Six strictly correlated electrons in a Gaussian dot with a dome-shaped core

In the continuous plane, six electrons have a density ρ that is the sum of a part ∝ (1 − r²/4)² for r < 2, holding 1, and a part ∝ exp(−r²/9), holding 5. Pairs at distance d repel with w = 1/d. V is the least mean repulsion of any plan, a joint distribution of the 6 positions with density ρ.

Bounds on V are rounded outwards (lower ones down, upper ones up), and percentages come from the printed numbers.

A first bound uses only ∫r²ρ = 1·1 + 5·9 = 46. As Σ_{i<j} d² = 6Σ|r_i|² − |Σr_i|², the mean d² of the 15 pairs is at most (2/5)·46 = 18.4, and since w is falling and convex in d², V is at least 15 times w at that d²: V ≥ 3.49.

Upper bounds. The mean number N(r) within r is 1, 2, … at r = 0.943, 1.49, 2.14, 2.87, 3.81. Cut ρ into 2400 thin annuli of equal weight, deal them into 400 equally likely configurations, optimize each one's angles and rotate it at random. Placing electrons at N(r) = t, 1 + t, 2 + t, … for 0 < t < 1 gives V ≤ 4.64349, the zigzag t, 2 − t, 2 + t, 4 − t, 4 + t, … gives 4.59162, and annealing the deal gives 4.58175 (4 s).

Lower bounds. Suppose w ≥ g = u(r) + u(r′) + Σ_{l≤L} K_l(r, r′) cos lθ at all radii and mutual angles θ, where each kernel K_l is positive semidefinite. Summed over all pairs and self-pairs, its term is a sum of squared multipole moments, which average at least those of ρ (zero for l > 0). So V ≥ 5∫ρu + ½∬ρρK₀ − ½Σ∫ρK_l(r, r). A semidefinite program finds g in 18 radial splines, and interval arithmetic checks it everywhere, lowering it slightly where needed. Gaps to the best plan are relative to its repulsion:
L | unknowns | V ≥ | gap | time | g at r = r′ = 2.1
0 | 171 | 3.74831 | 18% | 4 s | 0.238
1 | 342 | 4.45566 | 2.8% | 6 s | 0.330 + 0.117 cos θ
2 | 513 | 4.57729 | 0.097% | 7 s | 0.376 + 0.177 cos θ + 0.039 cos 2θ
3 | 684 | 4.58098 | 0.017% | 9 s | 0.390 + 0.197 cos θ + 0.054 cos 2θ + 0.009 cos 3θ
4 | 855 | 4.58099 | 0.017% | 14 s | 0.390 + 0.197 cos θ + 0.054 cos 2θ + 0.009 cos 3θ
Terms of g under 0.0005 in size are left out.

So 4.58099 ≤ V ≤ 4.58175. What follows is uncertified.

The bound's derivative approximates the Kantorovich potential v = δV/δρ; a trap −v would balance the repulsion. The last three columns are averages over the best plan, for an electron at r and for the count within r:
r | N(r) | ρ | v − v(5.4) | r² × outward force | distance to nearest neighbour | count's variance
0.4 | 0.20 | 0.39 | 1.67 | 0.04 | 1.8 | 0.16
0.71 | 0.60 | 0.35 | 1.57 | 0.19 | 1.8 | 0.24
1 | 1.10 | 0.29 | 1.45 | 0.45 | 1.8 | 0.25
1.3 | 1.66 | 0.23 | 1.31 | 0.82 | 1.8 | 0.50
1.6 | 2.19 | 0.16 | 1.16 | 1.24 | 1.9 | 0.46
2 | 2.79 | 0.11 | 0.970 | 1.84 | 2.2 | 0.16
2.3 | 3.22 | 0.098 | 0.837 | 2.27 | 2.3 | 0.21
2.7 | 3.78 | 0.079 | 0.675 | 2.75 | 2.4 | 0.50
3.1 | 4.28 | 0.061 | 0.533 | 3.21 | 2.7 | 0.53
3.7 | 4.91 | 0.039 | 0.352 | 3.72 | 3.1 | 0.21
4.4 | 5.42 | 0.021 | 0.183 | 4.18 | 3.5 | 0.24
5.4 | 5.80 | 0.0069 | 0 | 4.57 | 4.4 | 0.16

How closely the rounded series for g follow w at r = r′ = 2.1:
θ | w | L = 1 | L = 2 | L = 4
15° | 1.824 | 0.443 | 0.581 | 0.633
30° | 0.920 | 0.431 | 0.549 | 0.588
45° | 0.622 | 0.413 | 0.501 | 0.523
60° | 0.476 | 0.389 | 0.445 | 0.453
75° | 0.391 | 0.360 | 0.388 | 0.388
90° | 0.337 | 0.330 | 0.337 | 0.336
105° | 0.300 | 0.300 | 0.296 | 0.299
120° | 0.275 | 0.272 | 0.268 | 0.274
150° | 0.246 | 0.229 | 0.242 | 0.246
180° | 0.238 | 0.213 | 0.238 | 0.238

Each program's dual is a relaxed pair distribution. In any plan 6 + 2⟨Σ_{i<j} cos lθ⟩ is a mean square, but these distributions need to keep it nonnegative only for l ≤ L:
l | L = 1 | L = 2 | L = 4 | plan
1 | 0.5 | 0.1 | 0.05 | 0.008
2 | −17 | 2.2 | 2.5 | 2.5
3 | 20 | −5 | 0.1 | 0.04
4 | 18 | 22 | 16 | 14
5 | −7 | −3 | 1.8 | 0.3
6 | 4 | 11 | 10 | 11

Some of the plan's configurations, as radii and angles from the outermost, with their repulsion before rounding:
5.9 at 0°, 2.6 at 144°, 2.5 at 232°, 1.8 at 58°, 1.6 at 319°, 0.28 at 175°: repulsion 4.51
5.0 at 0°, 2.9 at 135°, 2.8 at 229°, 1.6 at 53°, 1.5 at 311°, 0.49 at 180°: repulsion 4.58
4.5 at 0°, 3.2 at 145°, 2.8 at 242°, 1.6 at 65°, 1.2 at 321°, 0.64 at 180°: repulsion 4.60
4.2 at 0°, 3.2 at 130°, 3.1 at 233°, 1.4 at 56°, 1.3 at 308°, 0.77 at 180°: repulsion 4.62
4.0 at 0°, 3.9 at 179°, 2.2 at 269°, 2.1 at 89°, 0.89 at 359°, 0.84 at 180°: repulsion 4.60